Stretching zero-point energy of 2-nitropropane

Consider the 7 bonds to hydrogen of 2-nitropropane (SMILES CC(C)[N+](=O)[O-]), with the dihedral O–N–C–H near 0°, leaving out all other motion: 1 is C–H (1.098 Å, a = 1.94 Å⁻¹); 2 and 3 are C–H (1.100 Å, a = 1.92 Å⁻¹); 4 and 5 are C–H (1.101 Å, a = 1.93 Å⁻¹); 6 and 7 are C–H (1.101 Å, a = 1.93 Å⁻¹). With Δrᵢ a bond's extension and aᵢ its Morse parameter, let xᵢ = aᵢΔrᵢ ∈ ℝ, pᵢ = −i∂/∂xᵢ and yᵢ = 1 − exp(−xᵢ). Wilson's kinetic matrix and B3LYP/def2-SVP force constants, rounded and without couplings under 0.4%, give symmetric matrices g and f. In cm⁻¹, H = p·gp + y·fy, with

p·gp = 68.2p₁² + 66.8(p₂² + p₃²) + 67.5(p₄² + p₅² + p₆² + p₇²) − 3.3(p₂p₄ + p₂p₆ + p₃p₅ + p₃p₇) − 3.2(p₄p₆ + p₅p₇),
y·fy = 36000(y₁² + y₆² + y₇²) + 36700(y₂² + y₃²) + 35900(y₄² + y₅²) + 300(y₄y₆ + y₅y₇).

Bound its lowest eigenvalue E. All claims are about this model, not about experiment.

Bounds, including any figure marked "at least", are rounded outwards (lower ones down, upper ones up); within lower bounds, ε and d·η/2 are rounded up, and the bonds' energies down. The percentages below come from the printed numbers.

Uncoupled, each bond would be a Morse oscillator with energy √(gᵢᵢfᵢᵢ) − gᵢᵢ/4, in all 1549.858 + 2·1549.046 + 2·1539.804 + 2·1541.971 = 10811.500. Since |2gᵢⱼpᵢpⱼ| ≤ ε(gᵢᵢpᵢ² + gⱼⱼpⱼ²) for ε = |gᵢⱼ|/√(gᵢᵢgⱼⱼ), and likewise for f, paying for the cross terms leaves the shares (1, 0.95, 0.95, 0.951, 0.951, 0.951, 0.951) of the gᵢᵢ and (1, 1, 1, 0.995, 0.995, 0.995, 0.995) of the fᵢᵢ. So E ≥ 1549.85 + 2·1510.23 + 2·1498.21 + 2·1500.32 = 10567.37, and with one quantum in bond 4 the next level is at least 13467.51.

Completing a square with any vector field F(x) gives p·gp ≥ div F − F·g⁻¹F. Take F = N(y − η) for a matrix N with diagonal d, so that div F = Σdᵢ(1 − yᵢ), and put η = f⁻¹d/2. What remains is a quadratic form, and

E ≥ tr N − d·η/2 whenever f − Nᵀg⁻¹N ⪰ 0.

For N = diag(1566.9, 1526.8, 1526.8, 1521.7, 1521.7, 1523.9, 1523.9) that matrix has the pivots 0.358, 1760, 1760, 1120, 1120, 5.40, 5.40, and E ≥ 10711.7 − 113.05. The choice N = √(gf) makes the matrix vanish. Its trace is half the sum of the harmonic frequencies 3048.2, 3048.2, 3133.8, 3145.6, 3145.6, 3167.2, 3167.2, which before their rounding is at least 10927.882. It has d = (1566.91, 1565.51, 1565.51, 1556.41, 1556.41, 1558.57, 1558.57) and η = (0.0218, 0.0213, 0.0213, 0.0216, 0.0216, 0.0216, 0.0216), whose unrounded values give d·η/2 ≤ 117.636.

From above, take the product of exp(−bᵢ(1 − mᵢ)xᵢ + bᵢyᵢ), with b = (22.98, 23.44, 23.44, 23.06, 23.06, 23.09, 23.09) and means ⟨y⟩ = m = (0.0218, 0.0213, 0.0213, 0.0216, 0.0216, 0.0216, 0.0216). Its energy is 5346.81 (kinetic) + 5347.19 (variances) + 117.78 (m·fm). Ritz's method multiplies it by polynomials in y. Each distance below is to the best opposite bound, 10810.257912 or 10810.257914, relative to the anharmonic correction 117.636.

method | bound | distance | time
N diagonal | ≥ 10598.65 | 180% | 30 ms
N on bonds that meet (19 entries) | ≥ 10810.246 | 0.010% | 30 ms
N full (49 entries) | ≥ 10810.246 | 0.010% | 10 ms
degree 0 (1 function) | ≤ 10811.8 | 1.3% | 40 ms
degree 2 (36 functions) | ≤ 10810.281 | 0.020% | 50 ms
degree 4 (330 functions) | ≤ 10810.257951 | 3.3×10⁻⁵% | 70 ms
degree 6 (1716 functions) | ≤ 10810.257914 | 1.7×10⁻⁶% | 500 ms

Temple's inequality, with the variance 0.002224 at degree 6 and the next level's bound 13467.51, gives E ≥ 10810.257912. That beats the full N. So 10810.257912 ≤ E ≤ 10810.257914 for 2-nitropropane, and the uncoupled value is too high by at least 1.2.

Forcing some entries of N to zero, and maximizing its trace again, shows what the 5 kinds of pair with the largest |NᵢⱼNⱼᵢ| are worth; the loss is the fall in the lower bound. Couplings are relative to the geometric mean of the diagonal, and the correlation of the y's is the Ritz state's.

pairs | bonds | in g | in f | correlation | loss
(2,6) (3,7) | C–H, C–H | −0.025 | 0 | −0.012 | 76
(2,4) (3,5) | C–H, C–H | −0.025 | 0 | −0.012 | 75
(4,6) (5,7) | C–H, C–H | −0.024 | 0.004 | −0.014 | 60
(2,5) (3,4) | C–H, C–H | 0 | 0 | 0.000 | <0.3
(4,7) (5,6) | C–H, C–H | 0 | 0 | 0.000 | <0.3

For other masses, recalculate the full N, and the Ritz value at degree 6 with b and m adapted to the new g. A deuteron on bond 1 makes g₁₁ = 36.75 and 10401.418 ≤ E ≤ 10401.431. A deuteron on bond 2 makes g₂₂ = 35.99 and 10401.205 ≤ E ≤ 10401.219. A deuteron on bond 4 makes g₄₄ = 36.37 and 10403.704 ≤ E ≤ 10403.717. A deuteron on bond 6 makes g₆₆ = 36.37 and 10403.127 ≤ E ≤ 10403.141. In this model deuterium therefore prefers bond 2 (C–H), by at least 0.19 cm⁻¹.

Gaps and ratios use the printed bounds unless stated. Intermediate decimals and uncertified values are each rounded from full precision. The final lower bound is from Temple's inequality.